Rydberg blockade on a 9-site patch of the kagome lattice, at detuning Δ = 1

9 atoms sit on a triangular grid of spacing 1 (dots are empty):
 .   1   .   .
   2   .   3
 4   5   6   7
   .   8   .
 .   9   .   .
A radius of 1.9 blockades 18 pairs: 1–2, 1–3, 1–5, 2–4, 2–5, 2–6, 3–5, 3–6, 3–7, 4–5, 4–8, 5–6, 5–8, 5–9, 6–7, 6–8, 7–8, 8–9. No such pair may be doubly excited. In units of half the Rabi frequency, H = −Σ σˣᵢ − Δk on the allowed configurations, where k counts excited atoms and Δ = 1. Bound the lowest energy E₀.

Bounds, including those on Hψ/ψ, ⟨k⟩ and the cliques' levels, are rounded outwards (lower ones down, upper ones up). Widths come from the printed bounds.

Keeping the blockade only inside the cliques {1}, {2,4}, {3,6,7}, {5,8,9} enlarges the space, which can only lower the energy. Each clique is then a superatom whose drive grows as √size, with lowest level −(1 + √(1 + 4×3))/2 > −2.303, −(1 + √(1 + 4×2))/2 = −2 and −(1 + √(1 + 4×1))/2 > −1.619, so E₀ ≥ −2×2.303 − 2 − 1.619 = −8.225.

Off-diagonal elements are ≤ 0, so E₀ ≥ min Hψ/ψ for any ψ > 0 (Barta). The N(k) configurations with k excitations leave at most F(k) atoms free to be excited. Take ψ = 0.92ᵏ. Then Hψ/ψ (last column) is lowest for an excited set that leaves the most free:
k | N | such a set | its free atoms | F | −k/0.92 − k − 0.92F ≥
0 | 1 | {} | {1…9} | 9 | −8.28
1 | 9 | {9} | {1,2,3,4,6,7} | 6 | −7.61
2 | 18 | {4,9} | {1,3,6,7} | 4 | −7.86
3 | 11 | {1,4,9} | {6,7} | 2 | −8.11
4 | 2 | {1,4,6,9} | {} | 0 | −8.35
So this ψ gives E₀ ≥ −8.35. From above, ψ = 1.3ᵏ weights the rows by N×1.69ᵏ ≈ 1, 15.2, 51.4, 53.1, 16.3. The unrounded weights give ⟨k⟩ ≥ 2.499, so E₀ ≤ −(1 + 2/1.3)⟨k⟩ ≤ −6.34.

Now let ψ be any function of k. Barta gives E₀ ≥ −8.02 if every ratio r(k) = ψ(k+1)/ψ(k) has F(k)r(k) ≤ 8.02 − k − k/r(k−1). Rounding each down:
  r(0) = 8.02/9 → 0.891
  r(1) = (8.02 − 1 − 1/0.891)/6 → 0.982
  r(2) = (8.02 − 2 − 2/0.982)/4 → 0.995
  r(3) = (8.02 − 3 − 3/0.995)/2 → 1.002
and finally 8.02 − 4 − 4/1.002 ≈ 0.028 ≥ 0. This is a tridiagonal eigenproblem with squared off-diagonals (k+1)F(k) = 9, 12, 12, 8. Rayleigh's upper bound replaces F(k) by its mean (k+1)N(k+1)/N(k), giving 9, 2²×18/9 ≈ 8.00, 3²×11/18 ≈ 5.50, 4²×2/11 ≈ 2.91.

Or each excited atom brings its own factor:
atoms | neighbours | factor | true occupation ≈
9 | 9: {5,8} | 1.22 | 0.71
1 | 1: {2,3,5} | 1.22 | 0.65
4 | 4: {2,5,8} | 1.22 | 0.68
7 | 7: {3,6,8} | 0.88 | 0.33
2 | 2: {1,4,5,6} | 0.65 | 0.02
3 | 3: {1,5,6,7} | 0.65 | 0.02
6 | 6: {2,3,5,7,8} | 0.88 | 0.29
8 | 8: {4,5,6,7,9} | 0.65 | 0.003
5 | 5: {1,2,3,4,6,8,9} | 0.22 | 0.001
Of the 41 configurations, none is worse than the first of these three:
  {5,7} excited, none free: −2 − 1/0.22 − 1/0.88 ≥ −7.682
  {2,3,8} excited, none free: −3 − 3/0.65 ≥ −7.616
  {1,4,7,9} excited, none free: −4 − 3/1.22 − 1/0.88 ≥ −7.596
So E₀ ≥ −7.682, against −8.35 with one factor.

Barta's and Rayleigh's bounds, each optimized separately, with parameters counted after symmetry and widths relative to the 2.9365 that driving provably gains below −4:
  ψ(k), from the two tridiagonal eigenvalues (4 parameters): [−8.0126, −6.4356], 54%
  a factor per excited atom (9 parameters): [−7.5979, −6.9294], 23%
  × a function of k (12 parameters): [−7.1933, −6.9321], 8.9%
  × a factor per free atom (20 parameters): [−6.9696, −6.9361], 1.1%
  × pair factors at distance 2 in the blockade graph (33 parameters): [−6.9416, −6.9365], 0.17%
  eigenvector (all 41 configurations): [−6.9366, −6.9365]

Elsewhere ψ(k) gives [−1.95, −1.81] at Δ = −4, [−5.71, −4.53] at Δ = 0, [−10.94, −9.40] at Δ = 2 and [−80.40, −80.14] at Δ = 20. For large Δ the ends approach −4Δ − 8/Δ and −4Δ − 2.91/Δ.